Ground-state bootstrap of a Kerr oscillator with two- and four-photon driving

A bosonic mode a has, with no cut-off on the number of quanta,
  H = 0.25a†³a³ − a†²a² − a†a − 2(a†² + a²) − 0.1(a†⁴ + a⁴).
Bound its lowest eigenvalue E₀ on both sides.

Bounds, including derived ones, are rounded outwards (lower ones down, upper ones up). Widths and growth factors come from the printed numbers, and keep two significant digits.

Means are taken in a ground state, averaged over a → −a and complex conjugation, so they are real. The equation of motion is
  [a, H] = 0.75a†²a³ − 0.4a†³ − 2a†a² − 4a† − a
For y(m, n) = ⟨a†ᵐaⁿ⟩, stationarity is the recursion
  0.75(m − n) y(m + 2, n + 2) + 0.4n y(m + 3, n − 1) + 0.25(m − n)(3m + 3n − 11) y(m + 1, n + 1) − 0.4m y(m − 1, n + 3) + 0.6n(n − 1) y(m + 2, n − 2) + 4n y(m + 1, n − 1) + 0.25(m − n)(m² + mn + n² − 7m − 7n + 2) y(m, n) − 4m y(m − 1, n + 1) − 0.6m(m − 1) y(m − 2, n + 2) + 0.4n(n − 2)(n − 1) y(m + 1, n − 3) + 2n(n − 1) y(m, n − 2) − 2m(m − 1) y(m − 2, n) − 0.4m(m − 2)(m − 1) y(m − 3, n + 1) + 0.1n(n − 3)(n − 2)(n − 1) y(m, n − 4) − 0.1m(m − 3)(m − 2)(m − 1) y(m − 4, n) = 0
Some of its first cases, as ⟨[O, H]⟩ = 0, are
  O = a²: 1.5⟨a†²a⁴⟩ − 3.3⟨a†a³⟩ − 5.2⟨a²⟩ − 8⟨a†a⟩ − 4 = 0
  O = a†a³: 1.5⟨a†³a⁵⟩ + 0.4⟨a⁶⟩ − 0.7⟨a†²a⁴⟩ + 4⟨a⁴⟩ − 10.1⟨a†a³⟩ − 12⟨a†²a²⟩ − 2.4⟨a²⟩ − 12⟨a†a⟩ = 0
  O = a⁴: 3⟨a†²a⁶⟩ + ⟨a†a⁵⟩ − 1.6⟨a†³a³⟩ − 10⟨a⁴⟩ − 16⟨a†a³⟩ − 7.2⟨a†²a²⟩ − 24⟨a²⟩ − 9.6⟨a†a⟩ − 2.4 = 0
  O = a†a⁵: 3⟨a†³a⁷⟩ + 0.4⟨a⁸⟩ + 7⟨a†²a⁶⟩ − 2⟨a†⁴a⁴⟩ + 4⟨a⁶⟩ − 9⟨a†a⁵⟩ − 20⟨a†²a⁴⟩ − 12⟨a†³a³⟩ − 40⟨a†a³⟩ − 24⟨a†²a²⟩ − 12⟨a†a⟩ = 0
No operator lowers the ground energy, so ⟨O†[H, O]⟩ ≥ 0:
  O = a: −0.75⟨a†³a³⟩ + 0.4⟨a⁴⟩ + 2⟨a†²a²⟩ + 4⟨a²⟩ + ⟨a†a⟩ ≥ 0
  O = a†: 0.75⟨a†³a³⟩ − 0.4⟨a⁴⟩ + 0.25⟨a†²a²⟩ − 4⟨a²⟩ − 5⟨a†a⟩ − 1 ≥ 0
  O = a†a: 1.6⟨a⁴⟩ + 8⟨a²⟩ ≥ 0
  O = a²: −1.5⟨a†⁴a⁴⟩ + 0.8⟨a†a⁵⟩ + 2.5⟨a†³a³⟩ + 1.2⟨a⁴⟩ + 8⟨a†a³⟩ + 4⟨a†²a²⟩ + 4⟨a²⟩ ≥ 0
  O = a†²: 1.5⟨a†⁴a⁴⟩ − 0.8⟨a†a⁵⟩ + 9.5⟨a†³a³⟩ − 2.8⟨a⁴⟩ − 8⟨a†a³⟩ − ⟨a†²a²⟩ − 20⟨a²⟩ − 31⟨a†a⟩ − 8 ≥ 0

For a short certificate, H equals −27.2 + Σ v†Gv, where the positive pivots of G's Gaussian elimination show that it is a sum of squares:
  v = (a², a†a, a†², 1), G = [0.19864, 0.3177, −0.1, −2.096; 0.3177, 0.5125, −0.1611, −3.36977; −0.1, −0.1611, 0.05092, 1.0585; −2.096, −3.36977, 1.0585, 22.31216], pivots ≈ 0.20, 0.0044, 2.7×10⁻⁴, 0.12
    v†Gv = −0.1(a†⁴ + a⁴) + 0.1566(a†³a + a†a³) + 0.76206a†²a² − 1.3597(a†² + a²) − 6.02336a†a + 22.414
  v = (a†a², a†²a, a, a†), G = [0.17842, 0, −0.5687, −0.3373; 0, 0.07158, 0.1807, −0.5447; −0.5687, 0.1807, 2.273, −0.303; −0.3373, −0.5447, −0.303, 4.786], pivots ≈ 0.18, 0.072, 0.0041, 0.0011
    v†Gv = 0.25a†³a³ − 0.1566(a†³a + a†a³) − 1.76206a†²a² − 0.6403(a†² + a²) + 5.02336a†a + 4.786
So E₀ ≥ −27.2.

By themselves, squares O†O with O above degree 3 add nothing, since their leading terms can't cancel. They count in the rows that impose both ⟨O†O⟩ ≥ 0 and ⟨O†[H, O]⟩ ≥ 0. The table has the least and greatest ⟨H⟩ that the constraints allow, for all O up to a degree, from exactly checked semidefinite duals. The width between them is relative to 2.01, the best upper bound's gain over the best coherent state, whose energy is about −24.061.

constraints | free moments | lower | upper | width | seconds
squares only | 9 | −26.151 | none | — | 0.02
both, degree 3 | 12 | −26.151 | −9.35 | 8.4 | 0.07
both, degree 4 | 15 | −26.084 | −24.95 | 0.56 | 0.09
both, degree 5 | 18 | −26.07013 | −26.023 | 0.023 | 0.2
both, degree 6 | 21 | −26.0697954 | −26.0606 | 0.0046 | 0.2
both, degree 7 | 24 | −26.06979170 | −26.0665 | 0.0016 | 0.5
both, degree 8 | 27 | −26.06979170 | −26.069764 | 1.4×10⁻⁵ | 0.8
both, degree 9 | 30 | −26.06979170 | −26.06979169 | 5.0×10⁻⁹ | 2

A trial state with 70 oscillator states gives E₀ ≤ −26.06979169. With constraints left out at degree 6, each bound's distance from the opposite end of the best interval, [−26.06979170, −26.06979169], grows by the factor in brackets:

restriction | lower | upper
O above degree 3 only annihilates | −26.092 (×6000) | −24.15 (×210)
O above degree 3 has at most one creation operator | −26.0793 (×2600) | −25.79 (×30)
⟨O†[H, O]⟩ ≥ 0 only to degree 5, stationarity kept | −26.069840 (×13) | −26.046 (×2.6)
⟨O†O⟩ only to degree 5 | −26.06992 (×35) | −26.042 (×3.0)

With ⟨H⟩ at most the trial state's energy, the constraints bound other means, beside uncertified values.

mean of | certified at degree 6 | an optimum with squares only
a†a | [5.16953, 5.16966] | 5.17
a†²a² | [24.2083, 24.2096] | 24.22
a†² + a² | [9.41900, 9.41912] | 9.43

The best coherent state, rounded to a = 2.2, gives E₀ ≤ −23.965. On the Fock states |1⟩, |3⟩, |5⟩, |7⟩, |9⟩,
  H = [−1, −2√6, −0.2√30, 0, 0; −2√6, −7.5, −4√5, −0.2√210, 0; −0.2√30, −4√5, −10, −2√42, −1.2√21; 0, −0.2√210, −2√42, 3.5, −12√2; 0, 0, −1.2√21, −12√2, 45],
and the vector (0.17, 0.64, 1, 0.65, 0.23) gives E₀ ≤ −25.59. The ratio ⟨a†²a²⟩/⟨a†a⟩² is in [0.9058, 0.9060], so the number distribution is narrower than Poisson's.